The order of the levels of the Debye-screened Cornell potential for bottom–charm mesons

In the continuum in three dimensions, H = −0.4∇² + V(r), in GeV and GeV⁻¹, for a reduced mass of 1.25, with V(r) = −0.5e^(−0.1r)/r + 2(1 − e^(−0.1r)). A level's label starts with its number of radial nodes plus one. In what order do the lowest levels come, and how short a proof does each step have?

Bounds are rounded outwards (lower ones down, upper ones up), and each staircase's heights away from the curve that it bounds, sometimes with an extra margin. Gaps between levels come from the printed numbers.

At a fixed energy ε, w = √r times the radial function obeys w″ = Qw in the variable ln r, with Q = (ℓ + ½)² + 2.5r²(V − ε). By Sturm's theorem its zeros count the sector's levels below ε, and raising Q can only remove zeros. So a staircase above Q can prove that one level is below ε, and a staircase below Q that the next is above. The table lists consecutive levels from a validated integration, with the running number of states, not counting spin. It then gives the gap to the next level, between the middles of their intervals and relative to the lower one's binding energy below V(∞) = 2, a separating ε, and the fewest steps found for the two staircases, with at most 60 each and round radii.

level | E between | states | gap | ε | steps
1s | 0.208 and 0.209 | 1 | 22% | 0.49 | 5 + 3
1p | 0.603 and 0.604 | 4 | 8.0% | 0.66 | 11 + 18
2s | 0.715 and 0.716 | 5 | 9.3% | 0.8 | 15 + 8
1d | 0.8344 and 0.8345 | 10 | 8.5% | 0.88 | 11 + 13
2p | 0.9335 and 0.9336 | 13 | 7.3% | 0.99 | 16 + 11
1f | 1.01144 and 1.01145 | 20 | 0.82% | – | none found
3s | 1.01952 and 1.01953 | 21 | 7.7% | 1.07 | 28 + 24
2d | 1.0945 and 1.0946 | 26 | 7.1% | 1.13 | 20 + 7
1g | 1.1584 and 1.1585 | 35 | – | – | –

Two of these pairs of staircases are written out below. On a step of height ±k², let a be k times its length in ln r. Then y = w′/w becomes k(y + k tanh a)/(k + y tanh a) for +k², and k(y − k tan a)/(k + y tan a) for −k². A finite first step starts w at y = k, and the last step adds a zero if it's entered with y < −k. A wall is an infinitely high step, which starts w at zero or ends the count. Each row gives the radius where a step ends, its height (proved in interval arithmetic), a, the new y and the zeros so far. The proof itself uses unrounded a and y.

For 2s < 0.8, Q = 0.25 + 3r² + (−1.25r − 5r²)e^(−0.1r), and a staircase above Q must give at least two zeros:
r | height | a | y | zeros
0.185 | 0.26 | – | 0.5099 | 0
0.34 | −0.04 | 0.1217 | 0.3700 | 0
0.47 | −0.37 | 0.1970 | 0.2217 | 0
0.61 | −0.7 | 0.2181 | 0.03427 | 0
0.78 | −1.1 | 0.2578 | −0.2402 | 0
0.97 | −1.64 | 0.2792 | −0.6419 | 0
1.2 | −2.29 | 0.3220 | −1.336 | 0
2.4 | −3.14 | 1.228 | 5.661 | 1
2.95 | −7.48 | 0.5643 | 1.701 | 1
4 | −8.72 | 0.8991 | −1.168 | 1
4.6 | −6.68 | 0.3612 | −2.585 | 1
5.2 | −2.87 | 0.2077 | −4.337 | 1
6.1 | 6.65 | 0.4116 | −9.678 | 1
8.5 | 58.06 | 2.528 | 8.482 | 2
∞ | wall | – | – | 2

For 1d > 0.8, Q = 6.25 + 3r² + (−1.25r − 5r²)e^(−0.1r), and a staircase below Q must give no zeros:
r | height | a | y | zeros
1.35 | 2.28 | – | 1.510 | 0
1.8 | 0.55 | 0.2134 | 1.167 | 0
2.2 | −0.86 | 0.1861 | 0.8021 | 0
2.65 | −2.17 | 0.2741 | 0.3363 | 0
4.6 | −3.25 | 0.9942 | −1.893 | 0
5.4 | −0.69 | 0.1332 | −2.885 | 0
6.4 | 4.83 | 0.3734 | −3.953 | 0
∞ | 16.92 | – | k ≈ 4.113 | 0

For 1d < 0.88, Q = 6.25 + 2.8r² + (−1.25r − 5r²)e^(−0.1r), and a staircase above Q must give at least one zero:
r | height | a | y | zeros
1.35 | 6.26 | – | 2.502 | 0
1.9 | 1.92 | 0.4735 | 1.733 | 0
2.35 | −0.53 | 0.1547 | 1.181 | 0
2.75 | −2.43 | 0.2450 | 0.6651 | 0
3.2 | −3.9 | 0.2993 | 0.05053 | 0
4.5 | −5.16 | 0.7744 | −2.126 | 0
5 | −3.35 | 0.1928 | −3.211 | 0
5.6 | 0.5 | 0.08014 | −4.953 | 0
6.5 | 10.03 | 0.4720 | −11.41 | 0
8.8 | 57.92 | 2.306 | 8.408 | 1
∞ | wall | – | – | 1

For 2p > 0.88, Q = 2.25 + 2.8r² + (−1.25r − 5r²)e^(−0.1r), and a staircase below Q must give at most one zero:
r | height | a | y | zeros
0.58 | 0.92 | – | 0.9592 | 0
0.87 | −0.1 | 0.1282 | 0.6602 | 0
1.1 | −1.02 | 0.2369 | 0.3596 | 0
1.35 | −2.09 | 0.2961 | −0.07563 | 0
1.6 | −3.2 | 0.3039 | −0.6452 | 0
1.9 | −4.54 | 0.3662 | −1.654 | 0
2.3 | −6.24 | 0.4773 | −4.481 | 0
5 | −9.96 | 2.451 | −0.8608 | 1
5.6 | −7.36 | 0.3075 | −1.915 | 1
6.2 | −3.51 | 0.1907 | −2.836 | 1
7 | 2.31 | 0.1845 | −3.880 | 1
8.5 | 13.44 | 0.7118 | −4.644 | 1
∞ | 45.6 | – | k ≈ 6.753 | 1